CH⁶⁺ at a bond length of 2.5, lowest π state: a two-sided bound from Temple's inequality, and the terms that raise the lower bound

An electron moves around two fixed nuclei on the z axis: A, of charge 6, at z = −1.25, and B, of charge 1, at z = 1.25. Its distances are a from A and b from B. E is the lowest level with angular momentum 1 about the z axis. In atomic units, without the constant Coulomb energy between A and B,
  H = −∇²/2 + V, with V = −6/a − 1/b.
The task is to bound E from both sides, without a basis set. Proved bounds are rounded outwards at each step, starting from unrounded values. The window and the final percentages come from the printed energies, and a number after “at most” is rounded up.

Use the prolate spheroidal coordinates λ = 2(a + b)/5 and μ = 2(a − b)/5, and let p = λ² − μ², so that λ ≥ 1, −1 ≤ μ ≤ 1 and V = 4μ/p − 28λ/(5p). The lowest state is unique and has no nodes beyond those that its symmetry forces, so it is χ times a function of λ and μ, where χ = x + iy. As ∇²χ = 0, ∇²(χf) = χΔf, where Δf = ∇²f + 2∇χ·∇f/χ. Then
  |∇λ|² = 16(λ² − 1)/(25p), |∇μ|² = 16(1 − μ²)/(25p), ∇λ·∇μ = 0, Δλ = 64λ/(25p), Δμ = −64μ/(25p).

Let E₁ be the next level among states of this form, or the start of their continuum if there is none. On these states (H − E)(H − E₁) ≥ 0, as no level lies between. For a trial state with mean ⟨H⟩ < E₁ and variance σ² = ⟨H²⟩ − ⟨H⟩², that gives
  ⟨H⟩ − σ²/(E₁ − ⟨H⟩) ≤ E ≤ ⟨H⟩ (Temple's inequality).
E₁ may be replaced by a proved lower bound that is still above ⟨H⟩, but not by a variational estimate, which is too high. So first bound E₁ from below.

Give the nuclei shares κ₁ and κ₂ of the kinetic energy, with κ₁ + κ₂ = 1. The two parts are hydrogen-like, with levels −18/(κ₁n²) and −1/(2κ₂n²) for n ≥ 2. At the best split, these add up to −(6/n₁ + 1/n₂)²/2. By Weyl's inequality, n₁ = n₂ = 2 bounds the lowest level, and n₁ = 3, n₂ = 2 the second. This proves E₁ ≥ −3.125.

That argument ignores how much the two nuclei's lowest orbitals overlap. The Birman–Schwinger principle uses it. Let T = (k² − ∇²)/2. The eigenvalues of T⁻¹(1/a) are 1/(kn) for n ≥ 2, and the largest belongs to the Sturmian χ exp(−ka). So in the inner product ⟨f|T|g⟩,
  kT⁻¹(6/a + 1/b) ≤ 7/3 + (6Π₁ + Π₂)/6,
where Π₁ and Π₂ project on the two nuclei's Sturmians. Their overlap is O = (1 + w + w²/3) exp(−w), with w = 2.5k, so the second largest eigenvalue of 6Π₁ + Π₂ is Λ = 3.5 − √(6.25 + 6O²). At most one level lies below −k²/2 if 7/3 + Λ/6 ≤ k. Iterate, working from unrounded values and rounding k up:
  k | O | Λ | 7/3 + Λ/6
  2.5 | 0.0391 | 0.9982 | 2.4997
The condition holds at k = 2.5, which proves E₁ ≥ −3.13.

The better of these is E₁ ≥ −3.125. Now take ψ = χP exp(−S). For any function g,
  H(χg exp(−S)) = χ(Wg + ∇S·∇g − Δg/2) exp(−S), with W = V + ΔS/2 − |∇S|²/2.
The variance is the mean square of Hψ/ψ − ⟨H⟩, the deviation of the local energy. Each round shows how much of it lies in a few regions, but chooses its term by scanning a fixed list of 17 terms for P and 3 for S. A constant in a denominator is tried at two values, and the better is used. Terms are ranked by the lower bound that they give. The best term, one of the next four, the one with the lowest ⟨H⟩ and a few drawn at random are shortlisted and optimized more thoroughly, and the best of them is kept. A large variational calculation, which is no part of the proof, is done first to set the regions and the constants, to measure gains and to judge when to stop.
The tables below are only computed. Those of the shortlists use unrounded values, and leave out near-ties with the best. For each state that is kept, P is optimized again after S is rounded, and ⟨H⟩ and σ² are enclosed by quadrature with rigorous error bounds.

Start with S = 3.79λ + 3.705μ and P = 1. The local energy is
  W = −4.596512(λ² − 1)/p − 4.392648(1 − μ²)/p − 0.7488λ/p − 0.7424μ/p,
so its mean and variance follow from those of its terms, which are shown rounded:
  term | mean | covariances with the terms so far
  (λ² − 1)/p | 0.6247427 | 0.0445322
  (1 − μ²)/p | 0.3752573 | −0.0445322, 0.0445322
  λ/p | 1.1838875 | −0.030160, 0.030160, 0.298736
  μ/p | −0.6951641 | 0.015490, −0.015490, −0.292010, 0.291603
Then ⟨H⟩ ≈ −4.8904157 and σ² ≤ 8.91×10⁻⁴. Temple's correction is at most 8.91×10⁻⁴/1.76 ≤ 5.07×10⁻⁴, which proves −4.890923 ≤ E ≤ −4.890415.

Round 1. Of five regions, which may overlap, those with the most variance are:
  region | probability | share of σ² | mean deviation there
  a < 0.4 | 10% | 7% | 0.001
  λ > 1.74 | 9% | 16% | 0.036
  μ > −0.4 | 7% | 65% | −0.070
With S = αλ + βμ, some shortlisted terms for P have these values of ∇S·∇g − Δg/2:
  g = μ²: (−16 + 32βμ + 80μ² − 32βμ³)/(25p)
  g = μ/λ: (16μ/λ³ + 16αμ/λ² + 16β/λ + 48μ/λ − 16αμ − 16βμ²/λ)/(25p)
  g = λ²μ²: (16(μ² − λ²) + 32α(λ³μ² − λμ²) + 32β(λ²μ − λ²μ³))/(25p)
  g = μ³: (48(3μ³ − μ) + 48β(μ² − μ⁴))/(25p)
With all the parameters optimized again for each shortlisted term:
  term | its coefficient | ⟨H⟩ | σ² | lower bound
  μ² in P | 0.071 | −4.8906184 | 2.24×10⁻⁴ | −4.890746
  μ/λ in P | 0.034 | −4.8904284 | 8.10×10⁻⁴ | −4.890887
  λ²μ² in P | 0.0079 | −4.8904210 | 8.35×10⁻⁴ | −4.890894
  μ³ in P | −0.027 | −4.8905833 | 3.55×10⁻⁴ | −4.890785
  μ² in S | −0.063 | −4.8906153 | 2.37×10⁻⁴ | −4.890749
Keep μ² in P. Rounded, S = 3.792λ + 3.59μ and P = 1 + 0.07μ².
Then ⟨H⟩ ≈ −4.8906159 and σ² ≤ 2.30×10⁻⁴. Temple's correction is at most 2.30×10⁻⁴/1.76 ≤ 1.31×10⁻⁴, which proves −4.890747 ≤ E ≤ −4.890615.

Round 2. Of five regions, which may overlap, those with the most variance are:
  region | probability | share of σ² | mean deviation there
  λ > 1.74 | 9% | 50% | 0.034
  μ < −0.93 | 8% | 11% | 0.001
  μ > −0.4 | 7% | 17% | −0.003
With S = αλ + βμ, some shortlisted terms for P have these values of ∇S·∇g − Δg/2:
  g = λ²: (16 − 32αλ − 80λ² + 32αλ³)/(25p)
  g = λ³: (48(λ − 3λ³) + 48α(λ⁴ − λ²))/(25p)
  g = λ: (16α(λ² − 1) − 32λ)/(25p)
  g = 1/(0.5 + λ): (16α(1 − λ²)/(0.5 + λ)² + 32λ/(0.5 + λ)² + 16(1 − λ²)/(0.5 + λ)³)/(25p)
With all the parameters optimized again for each shortlisted term:
  term | its coefficient | ⟨H⟩ | σ² | lower bound
  μ⁴ in S | 0.0079 | −4.89062464 | 2.00×10⁻⁴ | −4.8907380
  λ² in P | −0.022 | −4.89066996 | 4.39×10⁻⁵ | −4.8906948
  λ³ in P | −0.0054 | −4.89066826 | 5.50×10⁻⁵ | −4.8906994
  λ in P | −0.16 | −4.89066103 | 7.41×10⁻⁵ | −4.8907030
  1/(0.5 + λ) in P | −0.14 | −4.89067120 | 3.89×10⁻⁵ | −4.8906932
Keep 1/(0.5 + λ) in P. Rounded, S = 3.843λ + 3.59μ and P = 1 + 0.065μ² − 0.137/(0.5 + λ).
Then ⟨H⟩ ≈ −4.89067049 and σ² ≤ 4.07×10⁻⁵. Temple's correction is at most 4.07×10⁻⁵/1.76 ≤ 2.32×10⁻⁵, which proves −4.8906937 ≤ E ≤ −4.8906704.
In one more round, the computed lower bound comes within the search's tolerance of the large calculation's E, and the search stops without proving it.

The window is 2.3×10⁻⁵ wide, at most 4.8×10⁻⁶ of the binding energy below the continuum for this symmetry at 0. The large variational calculation gives E ≈ −4.8906792 and E₁ ≤ −2.44 (computed). So 62% of the window lies below E, and a better bound on E₁ could cut Temple's correction by at most 28%.